Which excitation classes a density-matrix bound needs: singlet BeS, (8e, 8o)

The bond length is set to 1.75 Å. H is the Coulomb Hamiltonian of 8 electrons in the 8 natural orbitals of a ¹A₁ CASSCF/cc-pVTZ solution, with 6 inner orbitals (4 a₁, 1 b₁, 1 b₂) kept full. This finite model is defined by its integrals in double precision, and its lower bounds say nothing about the continuum.

Orbitals (C2v labels; main atomic weights; outer means beyond the valence shells):
1 (a₁): mainly s (σ); S 3s 79%, Be 2s 13%
2 (b₁), 3 (b₂): π; S 3p 87%, Be 2p 12%
4 (a₁): σ; S 3p 71%, S 3s 14%
5 (b₁), 6 (b₂): π*; Be 2p 66%, S 3p 11%, non-valence 23%
7 (a₁): partly outer σ
8 (a₁): outer S dδ

The determinant Φ with occupations |22220000⟩ lies at −412.1398 hartree. E is H's lowest singlet eigenvalue, in millihartree (mEh) from there, and −E will be called the correlation energy. If operators are sorted by whether each index is filled or empty in Φ, which classes tighten the lower bound?

Energy bounds are rounded outwards (lower ones down, upper ones up). The gaps and percentages that follow come from the printed numbers.

⟨H⟩ is linear in the one- and two-electron density matrices (the moments), so its minimum under conditions that every state obeys is a lower bound, here certified in interval arithmetic. The minimizing moments are called the optimum. With annihilators a, occupations n = a†a and their total N, ⟨B†B⟩ ≥ 0 for any linear combination B of monomials aa (D), a†a† (Q) or a†a (G). For aaa (T1) or a†aa (T2), the three-electron terms cancel in ⟨B†B + BB†⟩ ≥ 0. The moments are spin-invariant, and obey the sum rules ⟨X(N − 8)⟩ = ⟨XS_z⟩ = 0 for X = 1 or a†a.

Full CI (492 ¹A₁ functions) gives a state Ψ with the leading weights |22220000⟩ 0.931, |21121100⟩ 0.0092, |21211010⟩ 0.0082, |22110110⟩ 0.0082, |20222000⟩ 0.0073, |22020200⟩ 0.0073 and occupations 1.996, 1.955, 1.955, 1.952, 0.046, 0.046, 0.033, 0.017. Ψ proves E ≤ −87.393 and is numerically exact, so a lower bound's gap to that is its own slack. DQG gives E ≥ −110.0 in 0.09 s, a gap of 22.607 mEh, or 26% of the correlation energy.

Write o for an annihilator on the filled orbitals 1, 2, 3 and 4, and v for one on the empty 5, 6, 7 and 8. The column Φ has ⟨B†B⟩, or ⟨B†B + BB†⟩, in Φ for a monomial B on distinct spin orbitals. Moments are uncertified. Barring one class of monomials from the B of DQG gives:
class | monomials | Φ | E ≥ without it | factor on the gap
oo (D) | C(8,2) = 28 | 1 | −113.2 | ×1.14
ov (D) | 8×8 = 64 | 0 | −111.4 | ×1.06
vv (D) | C(8,2) = 28 | 0 | −113.4 | ×1.15
o†o† (Q) | C(8,2) = 28 | 0 | −119.0 | ×1.40
o†v† (Q) | 8×8 = 64 | 0 | −112.0 | ×1.09
v†v† (Q) | C(8,2) = 28 | 1 | −118.8 | ×1.39
o†o (G) | 8×8 = 64 | 0 | −129.8 | ×1.88
o†v (G) | 8×8 = 64 | 0 | −446 | ×15.9
v†o (G) | 8×8 = 64 | 1 | −426 | ×15.0
v†v (G) | 8×8 = 64 | 0 | −120.1 | ×1.45

Without vv, the optimum violates D, for example on orbitals 4 [σ] and 7 [partly outer σ]. Take B₁ = a₄↓a₄↑ and B₂ = a₇↓a₇↑.
rounded mean of | Ψ | optimum
B₁†B₁ = n₄↑n₄↓ | 0.964 | 0.963
B₂†B₂ = n₇↑n₇↓ | 0.006 | 0.005
B₁†B₂ = a†₄↑a†₄↓a₇↓a₇↑ | −0.069 | −0.101
In the last column the cross term's size exceeds the Cauchy–Schwarz limit √(0.963×0.005) = 0.069. For B = B₁ + 7B₂, ⟨B†B⟩ = 0.963 + 49×0.005 − 14×0.101 = −0.206, against 0.292 in Ψ.

Without o†o†, the optimum violates Q, for example on orbitals 1 [mainly s (σ)], 4 [σ] and 7 [partly outer σ]. Take B₁ = a†₇↑a†₇↓, B₂ = a†₄↑a†₄↓ and B₃ = a†₁↑a†₁↓.
rounded mean of | Ψ | optimum
B₁†B₁ = (1−n₇↑)(1−n₇↓) = 1 − n₇↑ − n₇↓ + n₇↑n₇↓ | 0.974 | 0.972
B₂†B₂ = (1−n₄↑)(1−n₄↓) = 1 − n₄↑ − n₄↓ + n₄↑n₄↓ | 0.011 | 0.016
B₃†B₃ = (1−n₁↑)(1−n₁↓) = 1 − n₁↑ − n₁↓ + n₁↑n₁↓ | 0.001 | 0.003
B₁†B₂ = a₇↓a₇↑a†₄↑a†₄↓ = a†₄↑a†₄↓a₇↓a₇↑ | −0.069 | −0.096
B₁†B₃ = a₇↓a₇↑a†₁↑a†₁↓ = a†₁↑a†₁↓a₇↓a₇↑ | −0.018 | −0.059
B₂†B₃ = a₄↓a₄↑a†₁↑a†₁↓ = a†₁↑a†₁↓a₄↓a₄↑ | 0.003 | −0.004
For B = B₁ + 4B₂ + 5B₃, the last column gives ⟨B†B⟩ = 0.972 + 16×0.016 + 25×0.003 − 8×0.096 − 10×0.059 − 40×0.004 = −0.215, against 0.563 in Ψ.

Without o†v, the optimum violates G, for example on orbitals 2, 3 [π] and 5, 6 [π*]. Take B₁ = a†₅↑a₂↑, B₂ = a†₃↑a₆↑ and B₃ = a†₃↓a₆↓.
rounded mean of | Ψ | optimum
B₁†B₁ = n₂↑(1−n₅↑) = n₂↑ − n₂↑n₅↑ | 0.973 | 0.855
B₂†B₂ = (1−n₃↑)n₆↑ = n₆↑ − n₃↑n₆↑ | 0.018 | 0.120
B₃†B₃ = (1−n₃↓)n₆↓ = n₆↓ − n₃↓n₆↓ | 0.018 | 0.120
B₁†B₂ = a†₂↑a₅↑a†₃↑a₆↑ = a†₂↑a†₃↑a₆↑a₅↑ | 0.040 | 0.324
B₁†B₃ = a†₂↑a₅↑a†₃↓a₆↓ = a†₂↑a†₃↓a₆↓a₅↑ | 0.055 | 0.322
B₂†B₃ = a†₆↑a₃↑a†₃↓a₆↓ = −a†₃↓a†₆↑a₆↓a₃↑ | 0.008 | −0.001
For B = B₁ − B₂ − B₃, the last column gives ⟨B†B⟩ = 0.855 + 0.120 + 0.120 − 2×0.324 − 2×0.322 − 2×0.001 = −0.199, against 0.835 in Ψ.

Now add one three-index class to DQG. An eigenvalue is the least value of a condition's mean square over B with coefficients of norm 1, here at the DQG optimum (– if above −10⁻⁵).
class | monomials | Φ | eigenvalue | E ≥ | gap closed
ooo (T1) | C(8,3) = 56 | 1 | – | −110.0 | 0%
oov (T1) | C(8,2)×8 = 224 | 0 | −0.0077 | −103.36 | 29%
ovv (T1) | 8×C(8,2) = 224 | 0 | −0.0069 | −104.34 | 25%
vvv (T1) | C(8,3) = 56 | 1 | – | −110.0 | 0%
o†oo (T2) | 8×C(8,2) = 224 | 0 | −0.0018 | −109.8 | 0.9%
o†ov (T2) | 8×8×8 = 512 | 0 | −0.0075 | −105.73 | 19%
o†vv (T2) | 8×C(8,2) = 224 | 1 | – | −110.0 | 0%
v†oo (T2) | 8×C(8,2) = 224 | 1 | – | −110.0 | 0%
v†ov (T2) | 8×8×8 = 512 | 0 | −0.010 | −103.48 | 29%
v†vv (T2) | 8×C(8,2) = 224 | 0 | −0.0037 | −109.7 | 1.3%

Within oov, the DQG optimum violates T1, for example on orbitals 2, 3 [π] and 8 [outer S dδ]. For B = a₈↑a₃↑a₂↑ (braces are anticommutators), {B†, B} = n₂↑n₃↑n₈↑ + (1−n₂↑)(1−n₃↑)(1−n₈↑) = 1 − n₂↑ − n₃↑ − n₈↑ + n₂↑n₃↑ + n₂↑n₈↑ + n₃↑n₈↑ has the mean 0.003 in Ψ, but −0.006 in that optimum. Alone, this inequality gives E ≥ −109.0, closing 4.4% of the gap.

Two classes in the same B also bring their cross terms. The best six of the 21 pairs within T1 or T2:
pair | their separate shares | E ≥ | gap closed
o†vv with v†ov | 0% and 29% | −96.88 | 58%
oov with vvv | 29% and 0% | −97.12 | 57%
o†oo with v†ov | 0.9% and 29% | −99.95 | 44%
oov with ovv | 29% and 25% | −100.34 | 43%
o†ov with v†vv | 19% and 1.3% | −100.60 | 42%
ovv with ooo | 25% and 0% | −100.68 | 41%

Across o†vv and v†ov, the DQG optimum violates T2, for example on orbitals 2, 3 [π], 5, 6 [π*] and 8 [outer S dδ]. Take B₁ = a†₂↓a₈↑a₆↑ and B₂ = a†₅↓a₈↑a₃↑.
rounded mean of | Ψ | DQG
{B₁†, B₁} = (1−n₂↓)n₆↑n₈↑ + n₂↓(1−n₆↑)(1−n₈↑) = n₂↓ − n₂↓n₆↑ − n₂↓n₈↑ + n₆↑n₈↑ | 0.953 | 0.958
{B₂†, B₂} = n₃↑(1−n₅↓)n₈↑ + (1−n₃↑)n₅↓(1−n₈↑) | 0.007 | 0.001
{B₁†, B₂} = −[n₈↑ + (1−n₈↑)]a†₅↓a†₆↑a₃↑a₂↓ = −a†₅↓a†₆↑a₃↑a₂↓ | −0.055 | −0.076
In the last column the cross term's size exceeds the Cauchy–Schwarz limit √(0.958×0.001) = 0.031. For B = B₁ + 9B₂, ⟨B†B + BB†⟩ = 0.958 + 81×0.001 − 18×0.076 = −0.329, against 0.530 in Ψ. Alone, this 2×2 block gives E ≥ −109.7, closing 1.3% of the gap.

Across oov and vvv, the DQG optimum violates T1, for example on orbitals 2, 3 [π], 5, 6 [π*] and 8 [outer S dδ]. Take B₁ = a₈↑a₆↓a₅↑ and B₂ = a₈↑a₃↓a₂↑.
rounded mean of | Ψ | DQG
{B₁†, B₁} = n₅↑n₆↓n₈↑ + (1−n₅↑)(1−n₆↓)(1−n₈↑) = 1 − n₅↑ − n₆↓ − n₈↑ + n₅↑n₆↓ + n₅↑n₈↑ + n₆↓n₈↑ | 0.952 | 0.956
{B₂†, B₂} = n₂↑n₃↓n₈↑ + (1−n₂↑)(1−n₃↓)(1−n₈↑) | 0.006 | −0.001
{B₁†, B₂} = [n₈↑ + (1−n₈↑)]a†₅↑a†₆↓a₃↓a₂↑ = a†₅↑a†₆↓a₃↓a₂↑ | 0.055 | 0.076
The last column's −0.001 for B₂ is already impossible, and the cross term makes it worse. For B = B₁ − 8B₂, ⟨B†B + BB†⟩ = 0.956 − 64×0.001 − 16×0.076 = −0.324, against 0.456 in Ψ. Alone, this 2×2 block gives E ≥ −109.6, closing 1.8% of the gap.

From the best pair, classes are added according to the eigenvalue that they expose at the last optimum.
added | eigenvalue | spin-adapted operators | E ≥ | gap over −E | DQG gap closed | seconds
o†vv, v†ov | −0.015 | 280 | −96.88 | 11% | 58% | 0.2
o†oo | −0.0044 | 368 | −92.93 | 6.3% | 76% | 0.3
o†ov | −0.0023 | 560 | −90.52 | 3.6% | 86% | 0.6
v†vv | −0.0010 | 648 | −89.147 | 2.0% | 92% | 0.9
v†oo | −0.00050 | 736 | −88.032 | 0.73% | 97% | 1.1
ooo, oov, ovv, vvv | not calculated | 960 | −88.032 | 0.73% | 97% | 1.2

With 29% of the operators, o†vv and v†ov bring 60% of what all of T1 and T2 bring.